4 to 38 fermions held together by a logarithmic potential

N identical fermions move in the three-dimensional continuum at zero total momentum, with H = Σpᵢ²/2m + Σv(rᵢⱼ) over all pairs and v(r) = ln r. Units are ħ = m = 1. They have three spin states. Bound the bottom E of the spectrum when these hold 2 + 1 + 1, 3 + 1 + 1, 8 + 5 + 5 or 18 + 15 + 5 particles.

Bounds are rounded outwards (lower ones down, upper ones up), with each boson energy in the summary rounded up. Gaps come from the printed numbers.

Pairs. At zero total momentum H is the sum over pairs of ap² + v with a = 2/N (Hall–Post), so an even pair is above that operator's lowest even level, and an odd pair above its lowest odd one. Even pairs outnumber odd ones by at most Σ(column − row) over the Young diagram whose columns are the spin populations.
Stars. H is also half the sum, over each choice of a central particle, of the others moving independently around it in ap² + v with a = 1/(N − 1) (Lévy-Leblond). They must fill its levels by Pauli's rule. Let Fₙ be the sum of the lowest n states; labels such as 1p count the levels within a partial wave. A spin state with n particles then contributes [(N − n)Fₙ + nFₙ₋₁]/2.
Upper bounds come from determinants of oscillator orbitals, the lowest being exp(−r²/2s), filled in the order x, y, z, xx, xy, xz, yy, …. With Q quanta, their internal kinetic energy is (Q + (3/2)(N − 1))/2s, and their potential energy is a sum of Talmi integrals Iₖ, the means of v in the densities r²ᵏ exp(−r²/2s). As v is concave in r², any tangent α + λr² lies above it, and that solvable problem bounds E from the same side (envelope theory).

N = 2 + 1 + 1. At a = 1/2 the even and odd levels are at least 0.697 and 1.294. The diagram gives 2, so at least 2 of the 6 pairs are odd, and E ≥ 4 × 0.697 + 2 × 1.294 ≥ 5.376. At a = 1/3 the lowest states are at or above 0.495 (1s) and 1.091 (1p ×3), so E ≥ F₂ + 4 F₁ = 1 × 1.586 + 4 × 0.495 ≥ 3.566. The determinant has Q = 1 and ⟨H⟩ = 2.75/s + 4I₀ + 2I₁. At s = 0.917, I₀, I₁, … ≈ 0.3215, 0.6548, so ⟨H⟩ ≈ 2.999 + 2.596 and E ≤ 5.595. The tangent at r = 1.83 has α ≈ 0.1043 and λ ≈ 0.1493, so E ≤ 6α + 5.5√(8λ) ≤ 6.637.

N = 3 + 1 + 1. At a = 2/5 the even and odd levels are at least 0.586 and 1.182. The diagram gives 0, so at least 5 of the 10 pairs are odd, and E ≥ 5 × 0.586 + 5 × 1.182 ≥ 8.84. At a = 1/4 the lowest states are at or above 0.351 (1s) and 0.947 (1p ×3), so E ≥ F₃ + 1.5 F₂ + 4 F₁ = 1 × 2.245 + 1.5 × 1.298 + 4 × 0.351 ≥ 5.59. The determinant has Q = 2 and ⟨H⟩ = 4/s + 5I₀ + 5I₁. At s = 0.8, I₀, I₁, … ≈ 0.2532, 0.5866, so ⟨H⟩ ≈ 5.00 + 4.20 and E ≤ 9.20. The tangent at r = 1.79 has α ≈ 0.08222 and λ ≈ 0.1561, so E ≤ 10α + 8√(10λ) ≤ 10.82.

N = 8 + 5 + 5. At a = 1/9 the even and odd levels are at least −0.0543 and 0.5425. The diagram gives −33, so at least 93 of the 153 pairs are odd, and E ≥ 60 × (−0.0543) + 93 × 0.5425 ≥ 47.19. At a = 1/17 the lowest states are at or above −0.3723 (1s), 0.2245 (1p ×3), 0.4308 (2s) and 0.5967 (1d ×5), so E ≥ 5 F₈ + 4 F₇ + 13 F₅ + 5 F₄ = 5 × 2.5221 + 4 × 1.9254 + 13 × 0.7320 + 5 × 0.3012 ≥ 31.33. The determinant has Q = 21 and ⟨H⟩ = 23.25/s + (2581/64)I₀ + (1215/16)I₁ + (135/32)I₂ + (407/16)I₃ + (453/64)I₄. At s = 0.304, I₀, I₁, … ≈ −0.23055, 0.10279, 0.30279, 0.44565, 0.55676, so ⟨H⟩ ≈ 76.480 + 15.062 and E ≤ 91.55. The tangent at r = 1.29 has α ≈ −0.2454 and λ ≈ 0.3005, so E ≤ 153α + 46.5√(36λ) ≤ 115.40.

N = 18 + 15 + 5. At a = 1/19 the even and odd levels are at least −0.4279 and 0.1689. The diagram gives −243, so at least 473 of the 703 pairs are odd, and E ≥ 230 × (−0.4279) + 473 × 0.1689 ≥ −18.6. At a = 1/37 the lowest states are at or above −0.7612 (1s), −0.1644 (1p ×3), 0.0419 (2s), 0.2078 (1d ×5), 0.3454 (2p ×3) and 0.4786 (1f ×7), so E ≥ 10 F₁₈ + 9 F₁₇ + 11.5 F₁₅ + 7.5 F₁₄ + 16.5 F₅ + 2.5 F₄ = 10 × 3.2557 + 9 × 2.7771 + 11.5 × 1.8199 + 7.5 × 1.3413 + 16.5 × (−1.2125) + 2.5 × (−1.2544) ≥ 65.3. The determinant has Q = 74 and ⟨H⟩ = 64.75/s + ⟨V⟩. At s = 0.184, ⟨H⟩ ≈ 351.9 − 19.2 and E ≤ 332.7. The tangent at r = 1.14 has α ≈ −0.3690 and λ ≈ 0.3847, so E ≤ 703α + 129.5√(76λ) ≤ 440.9.

Summary. The first bound puts every pair in the even level. The gap is between the best lower bound and the upper one, relative to the trial state's kinetic energy.
N | no Pauli rule | parity | stars | upper bound | gap
2 + 1 + 1 | 4.182 | 5.376 | 3.566 | 5.595 | 7.3% (parity)
3 + 1 + 1 | 5.86 | 8.84 | 5.59 | 9.20 | 7.2% (parity)
8 + 5 + 5 | −8.31 | 47.19 | 31.33 | 91.55 | 58% (parity)
18 + 15 + 5 | −300.9 | −18.6 | 65.3 | 332.7 | 76% (stars)
Subtracting the energy of a Gaussian state of as many bosons proves that antisymmetry costs at least 5.376 − 4.326 = 1.050 for N = 4, 8.84 − 6.10 = 2.74 for N = 5, 47.19 + 4.75 = 51.94 for N = 18 and 65.3 + 284.4 = 349.7 for N = 38.